Onsager's bound for 37 ions in a round harmonic trap

37 classical point ions move in three dimensions: 25 of kind A (charge q = 3, stiffness s = 1), 2 of kind B (charge q = 1, stiffness s = 4) and 10 of kind C (charge q = 1, stiffness s = 6). A pair at distance r has the energy qq′/r, and the trap gives each particle qsρ²/2, where ρ is its distance from the centre. Enclose the lowest energy E₀.

Bounds are rounded outwards (lower ones down, upper ones up). Percentage gaps come from the printed bounds.

Onsager's idea is to smear each charge over a ball of radius a. By Newton's theorem that can only lower the repulsions, and it adds the self-energy 3q²/(5a). The result is a charged fluid, whose energy is convex in its density, so it can't lie below the fluid's equilibrium.

The fluid. A layer that encloses the charge y balances at ρ³ = y/s, and adds (3/2)(sy²)^(1/3) per unit charge, whose integral is 0.9(sy⁵)^(1/3). Stiffer kinds lie inside, with empty gaps between them.
kind | y | ρ | energy
C | 0 to 10 | 0 to 1.186 | 75.909
B | 10 to 12 | 1.357 to 1.442 | 23.547
A | 12 to 87 | 2.289 to 4.431 | 1480.749
The total is 1580.205.

Smearing also raises a particle's trap energy by (3/10)qsa². The two costs are least at a³ = q/s, when the ball has the fluid's density, and then total 0.9q²/a. The table uses the unrounded a.
kind | a | cost each | cost in all
A | 1.4422 | 5.61623 | 140.406
B | 0.63 | 1.42866 | 2.857
C | 0.5503 | 1.63541 | 16.354
Subtracting 159.617 gives E₀ ≥ 1420.58.

The best of 300 numerical descents gives 1420.58 ≤ E₀ ≤ 1424.84. Its particles lie at these ρ:
kind | fluid | crystal | 2a | median distance to the nearest particle of any kind
A | 2.29–4.43 | 25 at 3.44–3.47 | 2.88 | 2.41
B | 1.36–1.44 | 2 at 1.19 | 1.26 | 1.08
C | 0.00–1.19 | 10 at 0.82–0.88 | 1.10 | 0.88

Overlapping balls account for 7.0% of the gap (uncertified, from unrounded values): 62 AA pairs within 2.88, the closest at 2.34 (5.4%); 10 BC pairs within 1.18, the closest at 1.08 (under 0.1%) and 20 CC pairs within 1.10, the closest at 0.83 (1.6%). The rest is the smeared crystal's energy above the fluid's. Relative to the correlation energy, 155.4, by which the crystal undercuts the 1580.205 of the fluid, the gap is 2.7%. Other shapes, each at its best size, do no better:
smearing | lower bound | gap
hollow spheres | 1412.6 | 7.9%
Gaussian clouds | 1415.17 | 6.2%
balls of one radius, 1.183 | 1399.9 | 16%

By the virial theorem the trap holds a third of E₀, so in any ground state its energy is between 473.52 and 474.95.